The monomer–dimer gas on a three-dimensional net with coordination 4 and 5

The infinite net has sites A, B and C in each cell (r₁,r₂,r₃). The bonds are A–A(0,0,1), A–B, A–C, A–C(0,−1,0), B–B(0,0,1), B–C(−1,0,0), C–C(0,0,1) and their translates, where a bare letter means cell 0. Dimers cover bonds, no two sharing a site, with activity z = 1/2. Bound the pressure p = lim (ln Z)/N per site.

Bounds are rounded outwards (lower ones down, upper ones up). Gaps and percentages come from the printed numbers.

By Heilmann–Lieb the matching polynomial's roots are real, with squares x ≤ 4(5 − 1) = 16. So p is the mean of g(x) = ½ ln(1 + (1/2)x), whose derivatives alternate in sign. By Godsil, ⟨xᵏ⟩ counts closed walks of length 2k on the tree of self-avoiding paths.

From A or C, the paths of 1, 2, … steps number 5, 19, 70, 246, 878, and the closed walks of 2, 4, … steps 5, 5² + 4×4 + 3 = 44, 5³ + 2×5×19 + 4×4² + 3² + 70 = 458, then 5172 and 61298.
From B, the paths of 1, 2, … steps number 4, 14, 54, 198, 718, and the closed walks of 2, 4, … steps 4, 4² + 2×4 + 2×3 = 30, 4³ + 2×4×14 + 2×4² + 2×3² + 54 = 280, then 2934 and 33008.
With four rings of 4 bonds per cell, the mean first departs from that on the tree of all non-reversing paths at k = 4: 13310/3 − 8×4/3 = 4426.

For k = 0, 1, …, the moments mₖ = ⟨xᵏ⟩ begin 1, 14/3, 118/3, 1196/3, 4426, 51868, 1889728/3, 23535848/3. The means of (16 − x)xᵏ begin 34/3, 106/3, 692/3, 5858/3, 18948, 599936/3.

A Gauss, Radau or Lobatto rule replaces the spectrum by a few weighted nodes with the same moments up to order K, fixing none, one or both ends of x's range as nodes. The others are the roots of a polynomial that is orthogonal under the weight which vanishes at those ends. The rule integrates a Hermite interpolant of g, whose remainder has one sign, so rules with a node at 0 give lower bounds and the others upper bounds.
K = 1: Lobatto gives (17/24) g(0) + (7/24) g(16), so p ≥ 0.320.
   Gauss gives g(14/3), so p ≤ 0.602.
K = 2: Radau gives (79/177) g(0) + (98/177) g(59/7), so p ≥ 0.457.
   Radau gives (578/657) g(53/17) + (79/657) g(16) ≈ 0.4133 + 0.1321, so p ≤ 0.546.
K = 3: Lobatto gives 0.3701 g(0) + 0.5714 g(346/53) + (235/4016) g(16) ≈ 0 + 0.414 + 0.064, so p ≥ 0.478.
   Gauss, from the roots of 79x² − 968x + 1410, gives 0.6645 g(1.690) + 0.33548 g(10.564) ≈ 0.2035 + 0.3083, so p ≤ 0.512.
K = 4: Radau, from the roots of 705x² − 11191x + 34097, gives 0.2816 g(0) + 0.4945 g(4.112) + 0.2239 g(11.76) ≈ 0 + 0.276 + 0.216, so p ≥ 0.492.
   Radau, from the roots of 3073x² − 31455x + 35521, gives 0.5868 g(1.292) + 0.3831 g(8.943) + 0.03011 g(16) ≈ 0.146 + 0.326 + 0.033, so p ≤ 0.505.
K = 5: Lobatto, from the roots of 35521x² − 492932x + 1254971, gives 0.2490 g(0) + 0.46376 g(3.3590) + 0.2713 g(10.52) + 0.01597 g(16) ≈ 0 + 0.2285 + 0.2488 + 0.0175, so p ≥ 0.4948.
   Gauss, from the roots of 28807x³ − 562986x² + 2688527x − 1886734, gives 0.4741 g(0.8447) + 0.3665 g(6.207) + 0.15941 g(12.492) ≈ 0.0835 + 0.2587 + 0.1579, so p ≤ 0.5001.
K = 6: Radau, from the roots of 943367x³ − 21816921x² + 141702248x − 225275341, gives 0.2044 g(0) + 0.39712 g(2.3594) + 0.27865 g(7.8128) + 0.11986 g(12.954) ≈ 0 + 0.15472 + 0.22160 + 0.12057, so p ≥ 0.4968.
   Radau, from the roots of 7499377x³ − 131828663x² + 549087992x − 320860083, gives 0.4305 g(0.6961) + 0.36103 g(5.3126) + 0.19995 g(11.570) + 0.008473 g(16) ≈ 0.06429 + 0.23403 + 0.19142 + 0.00931, so p ≤ 0.4991.

Gaps are relative to the last row's midpoint, p ≈ 0.498, and some odd K are skipped.
K | p ≥ | p ≤ | gap/p
6 | 0.4968 | 0.4991 | 0.46%
7 | 0.49732 | 0.49825 | 0.19%
8 | 0.49767 | 0.49807 | 0.080%
10 | 0.497814 | 0.497891 | 0.015%
12 | 0.497841 | 0.497857 | 0.0032%
13 | 0.4978444 | 0.4978513 | 0.0014%
These rules and 13 exact moments took 2 s. The Mayer series begins 7/6 − 59/24 + 299/36 − 2213/64 ≈ −27.56, with growing terms. Over a range of z, K = 8 gives:
z | p ≥ | p ≤
1/8 | 0.203964 | 0.203966
1/4 | 0.329594 | 0.329625
1/2 | 0.49767 | 0.49807
1 | 0.7050 | 0.7077
2 | 0.943 | 0.955
5 | 1.292 | 1.330

The covered share of the sites is ρ = ⟨zx/(1 + zx)⟩. Its derivatives in x alternate too, and the rules without the top node are Padé approximants. These are the first few.
ρ ≤ 14z/(3 + 14z) = 0.7000
ρ ≥ 98z/(21 + 177z) ≥ 0.4474
ρ ≤ (1106z + 4230z²)/(237 + 2904z + 4230z²) ≤ 0.5864
ρ ≥ (9870z + 73484z²)/(2115 + 33573z + 102291z²) ≥ 0.5240
ρ ≤ (403298z + 4482578z² + 5660202z³)/(86421 + 1688958z + 8065581z² + 5660202z³) ≤ 0.5554
K = 13 gives 0.545519 ≤ ρ ≤ 0.545588. The Bethe approximation, which ignores rings, gives p ≈ 0.49742, and that lies 0.085% of p below the lower bound.